Completing the square for a hindered plane rotor

(a) A plane rotor has H = −d²/dθ² + V with V = 2 cos 2θ − 4 cos 4θ, on 2π-periodic functions and in units of its rotational constant. E₀ is its lowest energy. Bound E₀ from below by factorizing H, and from above by a trial state.
(b) As in (a), with V = 2 cos 2θ − 9 cos 4θ.

Bounds are rounded outwards (lower ones down, upper ones up). Gaps, and the percentages by which bounds miss, come from the rounded numbers as printed.

(a) The ground state has no node, so work among states even in θ. With c = cos θ ∈ [−1, 1], V = −32c⁴ + 36c² − 6.

For real W(θ), integrating ‖ψ′ + Wψ‖² by parts gives H = A†A + U, with A = d/dθ + W and U = V + W′ − W². As A†A ≥ 0, E₀ ≥ inf U, and a number lies under U if the difference can be written with no negative term.

With W = ac sin θ, U = (a² − 32)c⁴ + (−a² + 2a + 36)c² − a − 6, and inf U is largest near a = −2.00. For W = −2c sin θ,
  W′ = 2 − 4c² and W² = 4c² − 4c⁴
  U = −28c⁴ + 28c² − 4
  U + 4 = 28c² − 28c⁴ = 28c²(1 − c²) ≥ 0
so E₀ ≥ −4.

With W = (bc³ + ac) sin θ, U = b²c⁸ + (2ab − b²)c⁶ + (a² − 2ab + 4b − 32)c⁴ + (−a² + 2a − 3b + 36)c² − a − 6, and inf U is largest near a = −4.49 and b = 4.68. For W = (5c³ − 9c/2) sin θ,
  W′ = 20c⁴ − 24c² + 9/2 and W² = −25c⁸ + 70c⁶ − 261c⁴/4 + 81c²/4
  U = 25c⁸ − 70c⁶ + 213c⁴/4 − 33c²/4 − 3/2
  U + 19/10 = 25c⁸ − 70c⁶ + 213c⁴/4 − 33c²/4 + 2/5 = (c² − 1/10)²(1 − c²)(40 − 25c²) + 2c²/5 ≥ 0
so E₀ ≥ −19/10 = −1.9.

Upper bound. The mean energy of any trial state is at least E₀. Take ψ = 1 − c², so that ψ′ = 2c sin θ. Averaging over the normalized measure, ⟨cⁿ⁺²⟩/⟨cⁿ⟩ = (n + 1)/(n + 2) and odd moments vanish, so ⟨c²⟩ = 1/2, ⟨c⁴⟩ = 3/8, ⟨c⁶⟩ = 5/16 and ⟨c⁸⟩ = 35/128. Then
  norm = ⟨c⁴ − 2c² + 1⟩ = 3/8 − 1 + 1 = 3/8
  kinetic = ⟨−4c⁴ + 4c²⟩ = −3/2 + 2 = 1/2
  potential = ⟨−32c⁸ + 100c⁶ − 110c⁴ + 48c² − 6⟩ = −35/4 + 125/4 − 165/4 + 24 − 6 = −3/4
and E₀ ≤ (1/2 − 3/4)/(3/8) = −2/3 < −0.666.

A more flexible state does better. Take ψ = 1 − 7c²/4 + c⁴, so that ψ′ = (7c/2 − 4c³) sin θ. With ⟨c¹⁰⟩ = 63/256 and ⟨c¹²⟩ = 231/1024 as well,
  norm = ⟨c⁸ − 7c⁶/2 + 81c⁴/16 − 7c²/2 + 1⟩ = 35/128 − 35/32 + 243/128 − 7/4 + 1 = 21/64
  kinetic = ⟨−16c⁸ + 44c⁶ − 161c⁴/4 + 49c²/4⟩ = −35/8 + 55/4 − 483/32 + 49/8 = 13/32
  potential = ⟨−32c¹² + 148c¹⁰ − 294c⁸ + 1261c⁶/4 − 1507c⁴/8 + 57c² − 6⟩ = −231/32 + 2331/64 − 5145/64 + 6305/64 − 4521/64 + 57/2 − 6 = −13/16
and E₀ ≤ (13/32 − 13/16)/(21/64) = −26/21 < −1.238.

So −1.900 ≤ E₀ ≤ −1.238, a gap of 14% of the zero-point energy (4.72). Numerically (uncertified) E₀ ≈ −1.2775. On the same scale the lower bounds −4.000 and −1.900 miss it by 58% and 13%, and the upper bounds −0.666 and −1.238 by 13% and 0.84%. In the numerical state, and for the last W, ⟨A†A⟩ makes up 10% of E₀ + 19/10 and ⟨U + 19/10⟩ the other 90%.

(b) With c = cos θ ∈ [−1, 1], V = −72c⁴ + 76c² − 11.

With W = ac sin θ, U = (a² − 72)c⁴ + (−a² + 2a + 76)c² − a − 11, and inf U is largest near a = −2.00. For W = −2c sin θ,
  W′ = 2 − 4c² and W² = 4c² − 4c⁴
  U = −68c⁴ + 68c² − 9
  U + 9 = 68c² − 68c⁴ = 68c²(1 − c²) ≥ 0
so E₀ ≥ −9.

With W = (bc³ + ac) sin θ, U = b²c⁸ + (2ab − b²)c⁶ + (a² − 2ab + 4b − 72)c⁴ + (−a² + 2a − 3b + 76)c² − a − 11, and inf U is largest near a = −7.03 and b = 9.58. For W = (10c³ − 7c) sin θ,
  W′ = 40c⁴ − 44c² + 7 and W² = −100c⁸ + 240c⁶ − 189c⁴ + 49c²
  U = 100c⁸ − 240c⁶ + 157c⁴ − 17c² − 4
  U + 437/96 = 100c⁸ − 240c⁶ + 157c⁴ − 17c² + 53/96 = (c² − 1/16)²[(1 − c²)(255/2 − 100c²) + 39/64] + (1/16)(c² − 25/32)² + 83/6144 ≥ 0
so E₀ ≥ −437/96 > −4.56.

Upper bound. Take ψ = 1 − c², so that ψ′ = 2c sin θ. Averaging over the normalized measure, ⟨cⁿ⁺²⟩/⟨cⁿ⟩ = (n + 1)/(n + 2) and odd moments vanish, so ⟨c²⟩ = 1/2, ⟨c⁴⟩ = 3/8, ⟨c⁶⟩ = 5/16 and ⟨c⁸⟩ = 35/128. Then
  norm = ⟨c⁴ − 2c² + 1⟩ = 3/8 − 1 + 1 = 3/8
  kinetic = ⟨−4c⁴ + 4c²⟩ = −3/2 + 2 = 1/2
  potential = ⟨−72c⁸ + 220c⁶ − 235c⁴ + 98c² − 11⟩ = −315/16 + 275/4 − 705/8 + 49 − 11 = −17/16
and E₀ ≤ (1/2 − 17/16)/(3/8) = −3/2 = −1.5.

A more flexible state does better. Take ψ = 1 − 8c²/3 + 2c⁴, so that ψ′ = (16c/3 − 8c³) sin θ. With ⟨c¹⁰⟩ = 63/256 and ⟨c¹²⟩ = 231/1024 as well,
  norm = ⟨4c⁸ − 32c⁶/3 + 100c⁴/9 − 16c²/3 + 1⟩ = 35/32 − 10/3 + 25/6 − 8/3 + 1 = 25/96
  kinetic = ⟨−64c⁸ + 448c⁶/3 − 1024c⁴/9 + 256c²/9⟩ = −35/2 + 140/3 − 128/3 + 128/9 = 13/18
  potential = ⟨−288c¹² + 1072c¹⁰ − 4964c⁸/3 + 12112c⁶/9 − 5396c⁴/9 + 404c²/3 − 11⟩ = −2079/32 + 4221/16 − 43435/96 + 3785/9 − 1349/6 + 202/3 − 11 = −223/144
and E₀ ≤ (13/18 − 223/144)/(25/96) = −238/75 < −3.17.

So −4.56 ≤ E₀ ≤ −3.17, a gap of 18% of the zero-point energy (7.54). Numerically (uncertified) E₀ ≈ −3.461. On the same scale the lower bounds −9.00 and −4.56 miss it by 73% and 15%, and the upper bounds −1.50 and −3.17 by 26% and 3.9%. In the numerical state, and for the last W, ⟨A†A⟩ makes up 23% of E₀ + 437/96 and ⟨U + 437/96⟩ the other 77%.